Which excitation classes a density-matrix bound needs: HPP⁻ with P1–P2–H at 180°, (6e, 6o)

The model geometry is Cs, with these bond lengths in Å: P1–P2 2.01; P2–H 1.50. Angle: H–P2–P1 108°. From there the angle P1–P2–H is set to 180°. H is the Coulomb Hamiltonian of 6 electrons in the 6 natural orbitals of a ¹A′ CASSCF/def2-SVP solution, with 13 inner orbitals (10 a′, 3 a″) kept full. This finite model is defined by its integrals in double precision, and its lower bounds say nothing about the continuum.

Orbitals (Cs labels; main atomic weights; outer means beyond the valence shells):
1 (a′): mixed; P1 3s 40%, P1 3p 24%, P2 3p 13%
2 (a′): σ(P2–H); H 1s 37%, P2 3p 31%, P1 3p 19%
3 (a′): P2 3pπ
4 (a′): σ*(P1–P2, P2–H); H 1s 32%, P2 3s 25%, non-valence 19%
5 (a″): π*(P1–P2); P1 3p 47%, P2 3p 26%, non-valence 27%
6 (a′): partly outer

The determinant Φ with occupations |222000⟩ lies at −681.6676 hartree. E is H's lowest singlet eigenvalue, in millihartree (mEh) from there, and −E will be called the correlation energy. If operators are sorted by whether each index is filled or empty in Φ, which classes tighten the lower bound?

Energy bounds are rounded outwards (lower ones down, upper ones up). The gaps and percentages that follow come from the printed numbers.

⟨H⟩ is linear in the one- and two-electron density matrices (the moments), so its minimum under conditions that every state obeys is a lower bound, here certified in interval arithmetic. The minimizing moments are called the optimum. With annihilators a, occupations n = a†a and their total N, ⟨B†B⟩ ≥ 0 for any linear combination B of monomials aa (D), a†a† (Q) or a†a (G). For aaa (T1) or a†aa (T2), the three-electron terms cancel in ⟨B†B + BB†⟩ ≥ 0. The moments are spin-invariant, and obey the sum rules ⟨X(N − 6)⟩ = ⟨XS_z⟩ = 0 for X = 1 or a†a.

Full CI (100 ¹A′ functions) gives a state Ψ with the leading weights |222000⟩ 0.943, |220200⟩ 0.027, |202200⟩ 0.0070, |022020⟩ 0.0047, |112020⟩ 0.0039, |202101⟩ 0.0026 and occupations 1.979, 1.968, 1.937, 0.081, 0.024, 0.011. Ψ proves E ≤ −41.7268 and is numerically exact, so a lower bound's gap to that is its own slack. DQG gives E ≥ −43.74 in 0.05 s, a gap of 2.0132 mEh, or 4.8% of the correlation energy.

Write o for an annihilator on the filled orbitals 1, 2 and 3, and v for one on the empty 4, 5 and 6. The column Φ has ⟨B†B⟩, or ⟨B†B + BB†⟩, in Φ for a monomial B on distinct spin orbitals. Moments are uncertified. Barring one class of monomials from the B of DQG gives:
class | monomials | Φ | E ≥ without it | factor on the gap
oo (D) | C(6,2) = 15 | 1 | −45.78 | ×2.01
ov (D) | 6×6 = 36 | 0 | −44.53 | ×1.39
vv (D) | C(6,2) = 15 | 0 | −45.87 | ×2.06
o†o† (Q) | C(6,2) = 15 | 0 | −47.47 | ×2.85
o†v† (Q) | 6×6 = 36 | 0 | −44.93 | ×1.59
v†v† (Q) | C(6,2) = 15 | 1 | −47.25 | ×2.74
o†o (G) | 6×6 = 36 | 0 | −51.89 | ×5.05
o†v (G) | 6×6 = 36 | 0 | −56.10 | ×7.14
v†o (G) | 6×6 = 36 | 1 | −49.57 | ×3.90
v†v (G) | 6×6 = 36 | 0 | −52.56 | ×5.38

Without vv, the optimum violates D, for example on orbitals 3 [P2 3pπ], 4 [σ*(P1–P2, P2–H)] and 6 [partly outer]. Take B₁ = a₃↓a₃↑, B₂ = a₄↓a₄↑ and B₃ = a₆↓a₆↑.
rounded mean of | Ψ | optimum
B₁†B₁ = n₃↑n₃↓ | 0.9672 | 0.9624
B₂†B₂ = n₄↑n₄↓ | 0.0370 | 0.0402
B₃†B₃ = n₆↑n₆↓ | 0.0022 | 0.0039
B₁†B₂ = a†₃↑a†₃↓a₄↓a₄↑ | −0.1627 | −0.1740
B₁†B₃ = a†₃↑a†₃↓a₆↓a₆↑ | −0.0125 | −0.0402
B₂†B₃ = a†₄↑a†₄↓a₆↓a₆↑ | 0.0059 | −0.0019
For B = B₁ + 4B₂ + 6B₃, the last column gives ⟨B†B⟩ = 0.9624 + 16×0.0402 + 36×0.0039 − 8×0.1740 − 12×0.0402 − 48×0.0019 = −0.2196, against 0.4700 in Ψ.

Without o†o†, the optimum violates Q, for example on orbitals 2 [σ(P2–H)], 3 [P2 3pπ] and 4 [σ*(P1–P2, P2–H)]. Take B₁ = a†₄↑a†₄↓, B₂ = a†₃↑a†₃↓ and B₃ = a†₂↑a†₂↓.
rounded mean of | Ψ | optimum
B₁†B₁ = (1−n₄↑)(1−n₄↓) = 1 − n₄↑ − n₄↓ + n₄↑n₄↓ | 0.956 | 0.942
B₂†B₂ = (1−n₃↑)(1−n₃↓) = 1 − n₃↑ − n₃↓ + n₃↑n₃↓ | 0.030 | 0.039
B₃†B₃ = (1−n₂↑)(1−n₂↓) = 1 − n₂↑ − n₂↓ + n₂↑n₂↓ | 0.012 | 0.012
B₁†B₂ = a₄↓a₄↑a†₃↑a†₃↓ = a†₃↑a†₃↓a₄↓a₄↑ | −0.163 | −0.176
B₁†B₃ = a₄↓a₄↑a†₂↑a†₂↓ = a†₂↑a†₂↓a₄↓a₄↑ | −0.082 | −0.107
B₂†B₃ = a₃↓a₃↑a†₂↑a†₂↓ = a†₂↑a†₂↓a₃↓a₃↑ | 0.012 | −0.017
For B = B₁ + 3B₂ + 3B₃, the last column gives ⟨B†B⟩ = 0.942 + 9×0.039 + 9×0.012 − 6×0.176 − 6×0.107 − 18×0.017 = −0.603, against 0.080 in Ψ.

Without o†v, the optimum violates G, for example on orbitals 2 [σ(P2–H)], 4 [σ*(P1–P2, P2–H)] and 6 [partly outer]. Take B₁ = a†₂↑a₆↓ and B₂ = a†₄↑a₄↓.
rounded mean of | Ψ | optimum
B₁†B₁ = (1−n₂↑)n₆↓ = n₆↓ − n₂↑n₆↓ | 0.0031 | 0.0098
B₂†B₂ = (1−n₄↑)n₄↓ = n₄↓ − n₄↑n₄↓ | 0.0035 | 0.0028
B₁†B₂ = a†₆↓a₂↑a†₄↑a₄↓ = −a†₄↑a†₆↓a₄↓a₂↑ | −0.0002 | −0.0094
In the last column the cross term's size exceeds the Cauchy–Schwarz limit √(0.0098×0.0028) = 0.0052. For B = B₁ + B₂, ⟨B†B⟩ = 0.0098 + 0.0028 − 2×0.0094 = −0.0062, against 0.0062 in Ψ.

Now add one three-index class to DQG. An eigenvalue is the least value of a condition's mean square over B with coefficients of norm 1, here at the DQG optimum (– if above −10⁻⁵).
class | monomials | Φ | eigenvalue | E ≥ | gap closed
ooo (T1) | C(6,3) = 20 | 1 | – | −43.74 | 0%
oov (T1) | C(6,2)×6 = 90 | 0 | −0.0023 | −43.243 | 25%
ovv (T1) | 6×C(6,2) = 90 | 0 | −0.0018 | −43.259 | 24%
vvv (T1) | C(6,3) = 20 | 1 | – | −43.74 | 0%
o†oo (T2) | 6×C(6,2) = 90 | 0 | −0.0011 | −43.717 | 1.1%
o†ov (T2) | 6×6×6 = 216 | 0 | −0.0021 | −43.489 | 12%
o†vv (T2) | 6×C(6,2) = 90 | 1 | – | −43.74 | 0%
v†oo (T2) | 6×C(6,2) = 90 | 1 | – | −43.74 | 0%
v†ov (T2) | 6×6×6 = 216 | 0 | −0.0029 | −43.234 | 25%
v†vv (T2) | 6×C(6,2) = 90 | 0 | −0.0014 | −43.607 | 6.6%

Within v†ov, the DQG optimum violates T2, for example on orbitals 1 [mixed], 2 [σ(P2–H)], 3 [P2 3pπ], 5 [π*(P1–P2)] and 6 [partly outer]. Take B₁ = a†₅↓a₆↓a₃↑, B₂ = a†₅↓a₆↓a₁↑ and B₃ = a†₅↓a₆↓a₂↑ (braces are anticommutators).
rounded mean of | Ψ | DQG
{B₁†, B₁} = n₃↑(1−n₅↓)n₆↓ + (1−n₃↑)n₅↓(1−n₆↓) = n₅↓ − n₃↑n₅↓ + n₃↑n₆↓ − n₅↓n₆↓ | 0.0055 | 0.0089
{B₂†, B₂} = n₁↑(1−n₅↓)n₆↓ + (1−n₁↑)n₅↓(1−n₆↓) | 0.0121 | 0.0074
{B₃†, B₃} = n₂↑(1−n₅↓)n₆↓ + (1−n₂↑)n₅↓(1−n₆↓) | 0.0059 | 0.0052
{B₁†, B₂} = [(1−n₅↓)n₆↓ − n₅↓(1−n₆↓)]a†₃↑a₁↑ = −(n₅↓ − n₆↓)a†₃↑a₁↑ | −0.0030 | −0.0033
{B₁†, B₃} = [(1−n₅↓)n₆↓ − n₅↓(1−n₆↓)]a†₃↑a₂↑ = −(n₅↓ − n₆↓)a†₃↑a₂↑ | −0.0017 | 0.0020
{B₂†, B₃} = [(1−n₅↓)n₆↓ − n₅↓(1−n₆↓)]a†₁↑a₂↑ = −(n₅↓ − n₆↓)a†₁↑a₂↑ | 0.0067 | 0.0060
For B = B₁ + 2B₂ − 2B₃, the last column gives ⟨B†B + BB†⟩ = 0.0089 + 4×0.0074 + 4×0.0052 − 4×0.0033 − 4×0.0020 − 8×0.0060 = −0.0099, against 0.0187 in Ψ. Alone, this 3×3 block gains next to nothing.

Two classes in the same B also bring their cross terms. The best six of the 21 pairs within T1 or T2:
pair | their separate shares | E ≥ | gap closed
oov with ovv | 25% and 24% | −42.461 | 64%
o†ov with v†ov | 12% and 25% | −42.702 | 52%
o†vv with v†ov | 0% and 25% | −42.788 | 47%
ooo with ovv | 0% and 24% | −42.929 | 40%
oov with vvv | 25% and 0% | −43.018 | 36%
v†ov with v†vv | 25% and 6.6% | −43.051 | 34%

Across oov and ovv, the DQG optimum violates T1, for example on orbitals 1 [mixed], 2 [σ(P2–H)], 3 [P2 3pπ], 4 [σ*(P1–P2, P2–H)] and 5 [π*(P1–P2)]. Take B₁ = a₅↑a₄↑a₂↓, B₂ = a₅↑a₄↑a₃↓ and B₃ = a₅↑a₃↑a₁↓.
rounded mean of | Ψ | DQG
{B₁†, B₁} = n₂↓n₄↑n₅↑ + (1−n₂↓)(1−n₄↑)(1−n₅↑) = 1 − n₂↓ − n₄↑ − n₅↑ + n₂↓n₄↑ + n₂↓n₅↑ + n₄↑n₅↑ | 0.0033 | 0.0047
{B₂†, B₂} = n₃↓n₄↑n₅↑ + (1−n₃↓)(1−n₄↑)(1−n₅↑) | 0.0014 | 0.0018
{B₃†, B₃} = n₁↓n₃↑n₅↑ + (1−n₁↓)(1−n₃↑)(1−n₅↑) | 0.0039 | 0.0010
{B₁†, B₂} = [n₄↑n₅↑ − (1−n₄↑)(1−n₅↑)]a†₂↓a₃↓ = −(1 − n₄↑ − n₅↑)a†₂↓a₃↓ | −0.0001 | −0.0030
{B₁†, B₃} = [n₅↑ + (1−n₅↑)]a†₂↓a†₄↑a₃↑a₁↓ = a†₂↓a†₄↑a₃↑a₁↓ | 0.0001 | 0.0002
{B₂†, B₃} = [n₅↑ + (1−n₅↑)]a†₃↓a†₄↑a₃↑a₁↓ = a†₃↓a†₄↑a₃↑a₁↓ | 0.0000 | −0.0012
For B = B₁ + 2B₂ + B₃, the last column gives ⟨B†B + BB†⟩ = 0.0047 + 4×0.0018 + 0.0010 − 4×0.0030 + 2×0.0002 − 4×0.0012 = −0.0035, against 0.0126 in Ψ. Alone, this 3×3 block gains next to nothing.

Across o†ov and v†ov, the DQG optimum violates T2, for example on orbitals 1 [mixed], 2 [σ(P2–H)], 3 [P2 3pπ], 5 [π*(P1–P2)] and 6 [partly outer]. Take B₁ = a†₆↓a₅↓a₂↑, B₂ = a†₆↓a₅↓a₁↑ and B₃ = a†₃↓a₅↓a₃↑.
rounded mean of | Ψ | DQG
{B₁†, B₁} = n₂↑n₅↓(1−n₆↓) + (1−n₂↑)(1−n₅↓)n₆↓ = n₆↓ + n₂↑n₅↓ − n₂↑n₆↓ − n₅↓n₆↓ | 0.0115 | 0.0070
{B₂†, B₂} = n₁↑n₅↓(1−n₆↓) + (1−n₁↑)(1−n₅↓)n₆↓ | 0.0054 | 0.0048
{B₃†, B₃} = n₃↑(1−n₃↓)n₅↓ + (1−n₃↑)n₃↓(1−n₅↓) | 0.0012 | 0.0016
{B₁†, B₂} = [n₅↓(1−n₆↓) − (1−n₅↓)n₆↓]a†₂↑a₁↑ = (n₅↓ − n₆↓)a†₂↑a₁↑ | −0.0067 | −0.0060
{B₁†, B₃} = −[n₅↓ + (1−n₅↓)]a†₂↑a†₃↓a₆↓a₃↑ = −a†₂↑a†₃↓a₆↓a₃↑ | 0.0000 | 0.0005
{B₂†, B₃} = −[n₅↓ + (1−n₅↓)]a†₁↑a†₃↓a₆↓a₃↑ = −a†₁↑a†₃↓a₆↓a₃↑ | 0.0000 | 0.0011
For B = B₁ + B₂ − B₃, the last column gives ⟨B†B + BB†⟩ = 0.0070 + 0.0048 + 0.0016 − 2×0.0060 − 2×0.0005 − 2×0.0011 = −0.0018, against 0.0047 in Ψ. Alone, this 3×3 block gives E ≥ −43.710, closing 1.5% of the gap.

From the best pair, classes are added according to the eigenvalue that they expose at the last optimum.
added | eigenvalue | spin-adapted operators | E ≥ | gap over −E | DQG gap closed | seconds
oov, ovv | −0.0027 | 72 | −42.461 | 1.8% | 64% | 0.08
ooo | −0.00082 | 81 | −42.173 | 1.1% | 78% | 0.09
vvv | −0.00038 | 90 | −42.037 | 0.74% | 85% | 0.09
o†ov | −0.00012 | 171 | −42.031 | 0.73% | 85% | 0.1
v†oo | −0.00025 | 207 | −41.990 | 0.63% | 87% | 0.1
v†vv | −0.00070 | 243 | −41.9035 | 0.42% | 91% | 0.2
v†ov | −0.00034 | 324 | −41.8452 | 0.28% | 94% | 0.3
o†oo | −0.00006 | 360 | −41.7913 | 0.15% | 97% | 0.4
o†vv | −0.00012 | 396 | −41.7350 | 0.020% | 99.6% | 0.5

With 18% of the operators, oov and ovv bring 64% of what all of T1 and T2 bring.